Boundary terms in a cluster bound for the Hubbard model on a two-dimensional net with four-rings, 8-rings and three sites per cell at n = 5/6

Spin-½ electrons move on an infinite two-dimensional lattice with sites A, B and C in each cell. Each cell's bonds, with the far end's cell offset in brackets, are of three types:
  α: A–B
  β: B–C, A–C(0,1)
  γ: A–B(1,1), B–A(1,1)
Coordination numbers are 4 for A and B, and 2 for C.

  H = −Σ_bonds t T_ij + Σ_sites U d_i,

with T_ij = Σ_σ (c†_iσ c_jσ + h.c.), n_i = n_i↑ + n_i↓ and d_i = n_i↑ n_i↓. Here t = 1 and U = 2. There are n = 5/6 electrons per site, or 5/2 per cell, and e is the ground-state energy per site.

Take the cluster A00 A10 A11 B11 C11 A22, with sites numbered 1 to 6 in that order. Sites are named by position, so B10 is site B of cell (1,0). Which equalities between the means of equivalent operators raise its lower bound on e most, starting from equal weights?

Bounds are rounded outwards (lower ones down, upper ones up). Gaps and percentages come from the printed numbers.

Averaging a ground state over the lattice's symmetries keeps its energy and gives equivalent terms equal means. The equivalent sites are A ~ B. So if a cluster operator h has the same total coefficient, for each type of term, as one cell of H − μ Σ n_i, then 3e − 2.5μ = ⟨h⟩, which is at least the lowest level λ of h over all sectors of particle number and Sᶻ. Each bound has its own best μ, and a cluster's means refer to a mixture of the lowest states of h with the right density. The cluster has the bonds α 34, β 25 45, γ 14 46. Equal weights give
  h = −(T_14 + T_25 + T_34 + T_45 + T_46) + 0.8(d_1 + d_2 + d_3 + d_4 + d_6) + 2 d_5 − μ[0.4(n_1 + n_2 + n_3 + n_4 + n_6) + n_5],
and e ≥ −1.6397 at μ ≈ 0.28. The largest sector has 400 states. Some of the means that should agree are (uncertified)
  d_1 0.053, d_2 0.219, d_3 0.053, d_4 0.213;
  T_25 1.783, T_45 0.665;
  n_1 0.655, n_2 1.075, n_3 0.655, n_4 0.958.

Upper bounds come from trial states. Uncorrelated sites, filled at random so as to minimize just the on-site terms, have energy 0. A Hartree–Fock state with no appreciable local spins and about equal densities on equivalent sites gives e ≤ −1.1457. Separate strips holding 9/10 of the bonds, in matrix-product states of bond dimension 50, give e ≤ −1.0013. A gap is the distance from a lower bound to −1.1457, relative to the energy 1.1457 gained over the uncorrelated sites.

If operators F and G are equivalent in the lattice, a multiple of F − G may be added to h, and the best one forces ⟨F⟩ = ⟨G⟩. Below, operators are averaged over the permutations generated by (1 6). We write S_i for the spin at i, P_ij = c†_i↑ c†_i↓ c_j↓ c_j↑ + h.c., X_ij = Σ_σ (c†_iσ c_jσ + h.c.) n_i,−σ and Y_ij = Σ_σ (c†_iσ c_jσ + h.c.)(n_i,−σ − n_j,−σ)². For the five types of operator whose means disagree most, among simple ones on up to three orbitals, imposing just the most violated relation gives
  Y_25 − Y_45, with mean 1.302: e ≥ −1.5162;
  T_25 − T_45, with mean 1.118: e ≥ −1.5053;
  n_4 T_25 − n_2 T_45, with mean 1.015: e ≥ −1.5660;
  X_25 − X_45, with mean 0.671: e ≥ −1.5749;
  X_52 − X_54, with mean 0.487: e ≥ −1.5725.
Each step below makes such trials and keeps the best, reoptimizing all coefficients. An arrow is a translation, and ~ another symmetry.
step | F | G | their sites | ⟨F⟩, ⟨G⟩ before | both after | lower bound | its rise as a share of the starting gap
1 | T_25 | T_45 | A10 C11 ~ B11 C11 | 1.783, 0.665 | 1.213 | −1.5053 | 27%
2 | d_4 | d_1 | B11 ~ A00 | 0.228, 0.044 | 0.151 | −1.4542 | 10%
3 | d_4 | d_3 | B11 ~ A11 | 0.151, 0.020 | 0.121 | −1.4350 | 3.9%
4 | X_14 | X_41 | A00 B11 ~ B11 A00 | 0.457, 0.347 | 0.358 | −1.4296 | 1.1%
5 | X_34 | X_43 | A11 B11 ~ B11 A11 | 0.471, 0.344 | 0.362 | −1.4250 | 0.9%
6 | S_4·S_5 | S_2·S_5 | B11 C11 ~ A10 C11 | −0.154, −0.241 | −0.162 | −1.4214 | 0.7%
7 | d_4 T_25 | d_2 T_45 | B11 A10 C11 ~ A10 B11 C11 | 0.147, 0.073 | 0.142 | −1.4180 | 0.7%
8 | n_2 T_45 | n_4 T_25 | A10 B11 C11 ~ B11 A10 C11 | 1.003, 0.927 | 0.933 | −1.4167 | 0.3%
9 | P_45 | P_25 | B11 C11 ~ A10 C11 | 0.123, 0.100 | 0.118 | −1.4144 | 0.5%

At step 2 the largest mismatch, 0.261 between n_4 and n_1, would have gained 0.0082, against 0.0511 for the one kept. Steps 4, 5, 6, 7, 8 and 9 bring in operators that h did not contain. Rounded to three decimals, the final certificate, at μ = 0.202, adds to h
  0.843(T_25 − T_45) + 1.588(d_4 − d_1) + 0.794(d_4 − d_3) + 0.361(X_14 − X_41) + 0.18(X_34 − X_43) + 0.007(S_4·S_5 − S_2·S_5) + 0.359(d_4 T_25 − d_2 T_45) + 0.101(n_2 T_45 − n_4 T_25) + 0.603(P_45 − P_25).
With 0, 1, 2, … electrons the lowest levels are about 0.00, −2.65, −4.66, −4.741, −4.748, −4.748, −4.748, −4.742, −4.737, −4.21, −3.66, −0.17, 4.79. The proved minimum gives e ≥ [−4.7483 + 0.202 × 2.5]/3 ≥ −1.4145. A separate certificate, not shown, has less rounded coefficients, and its own minimum over all particle numbers gives −1.4144.

Optimizing the weights of H's terms imposes 7 relations and gives −1.4173. Whole families, with S_ij = ½ c†_i σ c_j + h.c. (σ being the Pauli matrices) and R_kij = c†_k↑ c†_k↓ (c_i↓ c_j↑ + c_j↓ c_i↑) + h.c., add to that:
family | more relations | lower bound | share of that gap closed
+ P_ij | 1 | −1.4144 | 1.1%
+ X_ij | 6 | −1.4146 | 1.0%
+ n_i d_j | 6 | −1.4152 | 0.8%
+ S_i·S_j | 1 | −1.4165 | 0.3%
+ d_i d_j | 1 | −1.4169 | 0.1%
+ n_k S_i·S_j | 1 | −1.4169 | 0.1%
+ Y_ij | 1 | −1.4170 | 0.1%
+ n_k T_ij | 1 | −1.4170 | 0.1%
+ n_i n_j | 1 | −1.4171 | 0.1%
+ the families on up to two orbitals together | 17 | −1.4130 | 1.6%
+ the families on up to three orbitals together | 23 | −1.4130 | 1.6%
The first eight families' largest mismatches at the optimized weights are P_45 0.127 against P_25 0.099; X_13 0.198 against X_31 0.099; n_1 d_3 0.096 against n_3 d_1 0.077; S_4·S_5 −0.176 against S_2·S_5 −0.204; d_2 d_5 0.003 against d_4 d_5 0.002; n_2 S_4·S_5 −0.139 against n_4 S_2·S_5 −0.157; Y_45 0.764 against Y_25 0.740; n_2 T_45 0.957 against n_4 T_25 0.942.
The families S_k·S_ij, d_k T_ij, d_k S_i·S_j and R_kij, with four relations in all, gain next to nothing alone and have no row. The last row took 1 s from a warm start, and the nine chosen relations reach 99.4% of its gain over their starting point.

The gap 0.2673 of the best bound splits among the terms of H by the difference of their uncertified means:
term | coefficient per site | mean in the bound | in the best trial state | part of the gap
d_i on A and B | 4/3 | 0.132 | 0.174 | 0.056
d_i on C | 2/3 | 0.103 | 0.172 | 0.046
T_ij on α bonds | −1/3 | 0.873 | 0.633 | 0.080
T_ij on β bonds | −2/3 | 1.178 | 1.137 | 0.027
T_ij on γ bonds | −2/3 | 0.873 | 0.786 | 0.058

Result: −1.4130 ≤ e ≤ −1.1457, a gap of 23%. The lower bound comes from adding the families on up to two orbitals together, by a separate certificate that is not shown.